Pairing of 8 active electrons in shells of a circular disc: quasi-spin bounds

Above twelve frozen levels, the model keeps three levels at ε = 0, 1.9, 2 (in model units), with room for Ω = 2, 2, 2 time-reversed pairs. All 8 electrons are paired (seniority 0). With p_j pairs in level j, and S₊ = Σ S_j₊ creating a pair in any state,
H = 3.8 p₂ + 4 p₃ − G S₊S₋, G = 0.15.
Bound the lowest energy E in this sector.

Bounds are rounded outwards (lower ones down, upper ones up), and the terms that go into them to the safe side. Gaps come from the printed numbers, unless stated otherwise.

The levels are quasi-spins 1, 1, 1, with S_j₊S_j₋ = p_j(Ω_j − p_j + 1). The Fermi sea p = (2, 2, 0) gives E ≤ 7.6 − 0.15·(2·1 + 2·1) = 7. The total quasi-spin is ≤ 3, so its Casimir gives S₊S₋ ≤ 4·3 = 12 and E ≥ 7.6 − 0.15·12 = 5.8. The state φ that attains 12 fills each level to 2/3, and has energy (2/3)·15.6 − 1.8 ≤ 8.600.

Hole pairs as bosons. The full levels have Σ 2ε_jΩ_j = 15.6, and S₊S₋ = S₋S₊ + 2. Since Ω_j − p_j ≥ S_j₋S_j₊/Ω_j, Cauchy–Schwarz shows that each of the 2 missing pairs takes away at most z, for any z > 4 with G Σ Ω_j/(z − 2ε_j) ≤ 1. At z = 4.5575 that sum is 0.15·(2/4.5575 + 2/0.7575 + 2/0.5575) < 1, so E ≥ 15.6 − 0.3 − 2·4.5575 ≥ 6.185.

Cauchy–Schwarz. Here the hole ordering S₊S₋ = S₋S₊ + 2 does better. With weights w = 0.07, 0.46, 0.47 of sum 1, S₋S₊ ≤ Σ S_j₋S_j₊/w_j, so H ≥ Σ f_j(p_j) − 0.3 with convex f_j:
f₁ = −(0.15/0.07)(p + 1)(2 − p), increments 0, 4.286
f₂ = 3.8 p − (0.15/0.46)(p + 1)(2 − p), increments 3.800, 4.452
f₃ = 4 p − (0.15/0.47)(p + 1)(2 − p), increments 4.000, 4.638
The 4 smallest increments end at 4.286 (next: 4.452) and give p = (2, 1, 1), so E ≥ 0 + 3.1478 + 3.3617 − 0.3 ≥ 6.209.

Two-level pieces. Write H as a sum of two pieces, each with one step of the spectrum and a share of G, so that E is at least the sum of their minima. With q pairs above level k, a piece is tridiagonal in q, for two quasi-spins that Perron–Frobenius makes maximal.
k | piece | quasi-spins | q | lowest ≥
1 | 3.8 q − 0.1215 S₊S₋ | 1, 2 | 2 to 4 | 6.5817
2 | 0.2 q − 0.0285 S₊S₋ | 2, 1 | 0 to 2 | −0.1709
Piece 1 has diagonal (6.628, 10.428, 14.714) and off-diagonal −0.1215·(√12, √8). Shifted by −6.5817, its pivots are 0.0463, 0.0202, 2.3 > 0.
Piece 2 has diagonal (−0.114, −0.028, 0.172) and off-diagonal −0.0285·(√8, √12). Shifted by 0.1709, its pivots are 0.0569, 0.0287, 0.0033 > 0.
Summing both, E ≥ 6.410.

Barta. No off-diagonal element of H is positive, so E is at least the least local energy Hψ/ψ of any ψ > 0. With the amplitude Π x_j^p_j on each placement of the 4 pairs, Hψ/ψ = Σ 2ε_j p_j − G[4 + (Σ p_j/x_j)(Σ (Ω_j − p_j) x_j)]. For x = 1, 0.1662, 0.1223, the five lowest of the 6 fillings p and the highest are
(0, 2, 2): 15.6 − 0.15·(4 + 28.38693·2) ≥ 6.4839
(2, 0, 2): 8 − 0.15·(4 + 18.35323·0.3324) ≥ 6.4849
(2, 2, 0): 7.6 − 0.15·(4 + 14.0337·0.2446) ≥ 6.4851
(2, 1, 1): 7.8 − 0.15·(4 + 16.19347·0.2885) ≥ 6.4992
(1, 1, 2): 11.8 − 0.15·(4 + 23.37008·1.1662) ≥ 7.1118
(1, 2, 1): 11.6 − 0.15·(4 + 21.21031·1.1223) ≥ 7.4293
So E ≥ 6.4839.

The projected BCS state (S₁₊ + 0.13 S₂₊ + 0.097 S₃₊)⁴|0⟩/4! has a squared norm of about 0.00103, the t⁴ coefficient of (1 + t)² (1 + 0.0169 t)² (1 + 0.009409 t)². It has ⟨p⟩ ≈ 1.98, 1.20, 0.814 and, from unrounded values, Σ 2ε_j⟨p_j⟩ ≤ 7.824896 and ⟨S₊S₋⟩ ≥ 8.758353, so E ≤ 7.824896 − 0.15·8.758353 ≤ 6.51115. Barta's least and greatest local energies Hψ/ψ for a converged ψ > 0 (6 components, 10 ms) give 6.51085 ≤ E ≤ 6.51086, with ⟨p⟩ ≈ 1.98, 1.22, 0.799. That upper bound is a gain of 0.48914 on the sea, of which this projected state misses 0.059%.

The column G = 0.15 gives the gap from each lower bound above to 6.51086, as a share of that gain. The other two use their own gains, and retuned, unrounded bounds.
method | G = 0.0375 | G = 0.15 | G = 0.6 | time
Casimir | 640% | 145% | 53% | <1 ms
bosons | 219% | 67% | 41% | 20 ms
Cauchy–Schwarz | 20% | 62% | 41% | 20 ms
two-level pieces | 127% | 21% | 2.0% | 9 ms
Barta | 34% | 5.5% | 2.7% | 20 ms